A one-dimensional mixture of two Bose gases and one Fermi gas with contact repulsion

Spinless particles fill an infinite line, with ħ = 1, total density 1 and pair potentials λc δ(x − x′). We bound the ground-state energy per particle, E, at λ = 0.02, 0.1, 1 and 2.

Species | Density | Mass | c with A | c with B | c with C
A (boson) | 0.2 | 1 | 4 | 2 | 2
B (boson) | 0.3 | 5 | 2 | 3 | 1
C (fermion) | 0.5 | 1.25 | 2 | 1 | –

Bounds on E and e(γ) are rounded outwards (lower ones down, upper ones up). Gaps come from the printed numbers.

A Lieb–Liniger gas of density n, inverse mass μ and coupling g has the energy density μn³e(γ)/2, with γ = g/(μn). Here e rises from γ at weak coupling to π²/3, and is enclosed from its integral equation, at the unrounded γ. The lowest state of any symmetry is bosonic, so this is a lower bound for any set of species that share μ and g. Split H into such pieces, where the μ's of those that hold a species add to at most its 1/mass, and the g's of those that hold a pair to at most its λc. The pieces' energies add to a lower bound. Like fermions never meet, so their coupling counts as ∞.

λ | Piece | n | μ | g | γ | e(γ) ≥ | Energy
0.02 | ABC | 1 | 0.0086 | 0.02 | 2.33 | 1.158 | 0.00498
0.02 | AB | 0.5 | 0.13 | 0.02 | 0.308 | 0.2413 | 0.00196
0.02 | AC | 0.7 | 0.0044 | 0.02 | 6.49 | 1.982 | 0.00150
0.02 | A | 0.2 | 0.857 | 0.02 | 0.117 | 0.1006 | 0.00034
0.02 | B | 0.3 | 0.0614 | 0.02 | 1.09 | 0.6804 | 0.00056
0.02 | C | 0.5 | 0.787 | ∞ | ∞ | 3.289 | 0.16178
So E ≥ 0.1711.
0.1 | ABC | 1 | 0.04 | 0.1 | 2.50 | 1.2117 | 0.02423
0.1 | AB | 0.5 | 0.115 | 0.1 | 1.74 | 0.95596 | 0.00687
0.1 | AC | 0.7 | 0.022 | 0.1 | 6.49 | 1.9824 | 0.00748
0.1 | A | 0.2 | 0.823 | 0.1 | 0.608 | 0.43017 | 0.00142
0.1 | B | 0.3 | 0.045 | 0.1 | 7.41 | 2.0868 | 0.00127
0.1 | C | 0.5 | 0.738 | ∞ | ∞ | 3.2898 | 0.15174
So E ≥ 0.1930.
1 | ABC | 1 | 0.2 | 1 | 5.00 | 1.7688 | 0.1769
1 | AC | 0.7 | 0.21 | 1 | 6.80 | 2.0197 | 0.0727
1 | A | 0.2 | 0.59 | 2 | 16.9 | 2.6399 | 0.0062
1 | C | 0.5 | 0.39 | ∞ | ∞ | 3.2898 | 0.0802
So E ≥ 0.336. Unused coupling: AB 1, BB 2.
2 | ABC | 1 | 0.2 | 2 | 10.0 | 2.310 | 0.2310
2 | AC | 0.7 | 0.41 | 2 | 6.97 | 2.038 | 0.1433
2 | A | 0.2 | 0.39 | 4 | 51.3 | 3.047 | 0.0048
2 | C | 0.5 | 0.19 | ∞ | ∞ | 3.289 | 0.0391
So E ≥ 0.418. Unused coupling: AB 2, BB 4.

From above, a group of species shares one Lieb–Liniger wavefunction, with μ averaged over its particles and g over its pairs. Groups that overlap are independent, and add the mean field λc n n′ for each two of their species. Separate domains divide the line; n is then the density inside one, and its energy is weighted by its share.

λ | Group | Domain (share) | n | μ | g | γ | e(γ) ≤ | Energy
0.02 | A | 1 (1) | 0.2 | 1 | 0.08 | 0.400 | 0.3030 | 0.00121
0.02 | B | 1 (1) | 0.3 | 0.2 | 0.06 | 1.00 | 0.6393 | 0.00173
0.02 | C | 1 (1) | 0.5 | 0.8 | ∞ | ∞ | 3.290 | 0.16450
Mean field adds 0.00940, so E ≤ 0.1769.
0.1 | A | 1 (1) | 0.2 | 1 | 0.4 | 2.00 | 1.051 | 0.00420
0.1 | B | 1 (1) | 0.3 | 0.2 | 0.3 | 5.00 | 1.769 | 0.00478
0.1 | C | 1 (1) | 0.5 | 0.8 | ∞ | ∞ | 3.290 | 0.16450
Mean field adds 0.04700, so E ≤ 0.2205.
1 | AB | 1 (1) | 0.5 | 0.52 | 2.68 | 10.3 | 2.333 | 0.0758
1 | C | 1 (1) | 0.5 | 0.8 | ∞ | ∞ | 3.290 | 0.1645
Mean field adds 0.3500, so E ≤ 0.591.
2 | A | 1 (0.23) | 20/23 | 1 | 8 | 9.20 | 2.251 | 0.1702
2 | B | 2 (0.77) | 30/77 | 0.2 | 6 | 77.0 | 3.126 | 0.0142
2 | C | 2 (0.77) | 50/77 | 0.8 | ∞ | ∞ | 3.290 | 0.2774
Mean field adds 0.3896, so E ≤ 0.852.

Method | λ = 0.02 | λ = 0.1 | λ = 1 | λ = 2
E ≥, pieces of one species (0.03 s per λ) | 0.1674 | 0.1734 | 0.183 | 0.184
E ≥, pieces of up to two species (0.06 s) | 0.1706 | 0.1891 | 0.290 | 0.365
E ≥, pieces of up to three species (0.07 s) | 0.1711 | 0.1930 | 0.336 | 0.418
E ≤, all independent | 0.1769 | 0.2205 | 0.654 | 1.125
E ≤, one group | 1.0857 | 1.0857 | 1.086 | 1.086
E ≤, all apart | 0.2767 | 0.4160 | 0.769 | 0.855
E ≤, best grouping | 0.1769 | 0.2205 | 0.591 | 0.852
best gap/upper bound | 3.3% | 12% | 43% | 51%